Lower bounds from smaller clusters, for an exciton on a neutral double donor with hole mass 2 and electron mass 1

Five point charges move in continuous three-dimensional space, with H = Σ pᵢ²/2mᵢ + Σᵢ<ⱼ qᵢqⱼ/rᵢⱼ and ħ = 1. Particles 1 to 5 have charges +2, +1, −1, −1, −1 and masses ∞, 2, 1, 1, 1. E is the bottom of the spectrum. No exclusion principle is imposed, as if identical particles were bosons or all had different internal states. Labels such as 13 name groups of particles. Bound E by splitting H.

Bounds are rounded outwards (lower ones down, upper ones up), with each ν in the sums over pairs rounded down. Gaps, and percentages of them, come from the printed numbers.

If H is split into pieces, E is at least the sum of their ground energies. An attraction −g/r with kinetic energy νk²/2, where the momentum k is conjugate to the separation, has the ground energy −g²/(2ν). An isolated pair has ν = 1/mᵢ + 1/mⱼ:
attracting pairs | g | ν | energy alone
13, 14, 15 | 2 | 1 | −2
23, 24, 25 | 1 | 1.5 | −1/3

Drop the repulsions (12, 34, 35, 45) and divide each particle's kinetic energy equally among its attractions. Rounded down, the pairs get ν₁₃ = ν₁₄ = ν₁₅ = 0.5; ν₂₃ = ν₂₄ = ν₂₅ = 2/3, so E ≥ −½[3 × 4/0.5 + 3 × 1/(2/3)] = −14.250. Better, particle 2 gives 1/3 to 23, 1/3 to 24 and 1/3 to 25; 3 gives 0.78 to 13 and 0.22 to 23; 4 gives 0.78 to 14 and 0.22 to 24; 5 gives 0.78 to 15 and 0.22 to 25. Then ν₁₃ = ν₁₄ = ν₁₅ = 0.78; ν₂₃ = ν₂₄ = ν₂₅ = 0.3866, and E ≥ −½[3 × 4/0.78 + 3 × 1/0.3866] ≥ −11.573.

Any combination Σcₙpₙ with cⱼ − cᵢ = 1 (and c₁ = 0) is conjugate to the separation of i and j. A semidefinite program picks
k₁₃ = 0.123p₂ + p₃ + 0.018p₄ + 0.018p₅, ν₁₃ = 0.858
k₁₄ = 0.123p₂ + 0.018p₃ + p₄ + 0.018p₅, ν₁₄ = 0.858
k₁₅ = 0.123p₂ + 0.018p₃ + 0.018p₄ + p₅, ν₁₅ = 0.858
k₂₃ = −0.515p₂ + 0.485p₃ − 0.058p₄ − 0.058p₅, ν₂₃ = 0.577
k₂₄ = −0.515p₂ − 0.058p₃ + 0.485p₄ − 0.058p₅, ν₂₄ = 0.577
k₂₅ = −0.515p₂ − 0.058p₃ − 0.058p₄ + 0.485p₅, ν₂₅ = 0.577
To three decimals, Σνk² is 0.498p₂² + 0.998p₃² + 0.998p₄² + 0.998p₅² − 0.001p₂·p₃ − 0.001p₂·p₄ − 0.001p₂·p₅ + 0.001p₃·p₄ + 0.001p₃·p₅ + 0.001p₄·p₅, and twice the kinetic energy is 0.5p₂² + p₃² + p₄² + p₅². Unrounded, the latter minus the former is positive semidefinite. So E ≥ −½[3 × 4/0.858 + 3 × 1/0.577] ≥ −9.593.

A triple can also keep part of a repulsion. Each takes a positive part of the kinetic form, which fixes its three ν (rounded here, with their shares of the isolated values; the rest of each is spent in triples that lack that pair). Its energy is at least inf (hφ)/φ for its Hamiltonian h and any φ > 0 (Barta). Here log φ is a polynomial of 255 terms in compactified distances, and Bernstein expansions verify the infimum. With optimized shares:
134 (and likewise 135, 145): potential −0.76/r₁₃ − 0.76/r₁₄ + 0.83/r₃₄, with ν₁₃ = 0.3449 (34%), ν₁₄ = 0.3449 (34%), ν₃₄ = 0.6280 (31%). Its pair 13 alone would have −0.8373, and the triple is above −0.8461.
234 (and likewise 235, 245): potential −0.145/r₂₃ − 0.145/r₂₄ + 0.17/r₃₄, with ν₂₃ = 0.1308 (8.7%), ν₂₄ = 0.1308 (8.7%), ν₃₄ = 0.0015 (0.075%). Its pair 23 alone would have −0.0804, and the triple is above −0.0830.
123 (and likewise 124, 125): potential −0.48/r₁₃ − 0.71/r₂₃ + (2/3)/r₁₂, with ν₁₃ = 0.2989 (30%), ν₂₃ = 0.5810 (39%), ν₁₂ = 0.0558 (11%). Its pair 23 alone would have −0.4338, and the triple is above −0.4372.
So E ≥ −3 × 0.8461 − 3 × 0.0830 − 3 × 0.4372 ≥ −4.099.

From above, 300 correlated Gaussians give E ≤ −3.444, in ball arithmetic. Relative to that energy:
pieces | E ≥ | gap | seconds
pairs, equal shares | −14.250 | 314% | –
pairs, tuned shares | −11.573 | 236% | –
pairs, mixed momenta | −9.593 | 179% | 0.04
triples | −4.099 | 19% | 64
Thus −4.099 ≤ E ≤ −3.444, from the row for triples. Triples close 89% of the gap that pairs leave.

The rest is uncertified. The triples' own trial energies add up to −4.061, so up to about 5.8% of their gap comes from bounding them, and the rest from the splitting. With the repulsions dropped, the best triples would give about −9.25. In the Gaussian state the repulsion is 1.12 (12) and 2.28 (34, 35, 45), or 55% of the pairs' gap of 6.149. Each triple's mean in that state exceeds its bound. The last column is the loss, relative to |E|, of the best splitting without that triple and its copies.
triple | mean | excess, over all copies | loss without it
134 (×3) | −0.7724 | 0.2211 | 63%
234 (×3) | −0.0027 | 0.2409 | 7.4%
123 (×3) | −0.3731 | 0.1923 | 53%

The relaxations' optimal ⟨1/r⟩, beside the Gaussian state's:
pairs | coupling | pairs' optimum | triples' optimum | Gaussians
12 | +2 | dropped | 0.50 | 0.561
13, 14, 15 | −2 | 2.33 | 1.3 | 1.41
23, 24, 25 | −1 | 1.73 | 0.80 | 0.600
34, 35, 45 | +1 | dropped | 0.39 | 0.759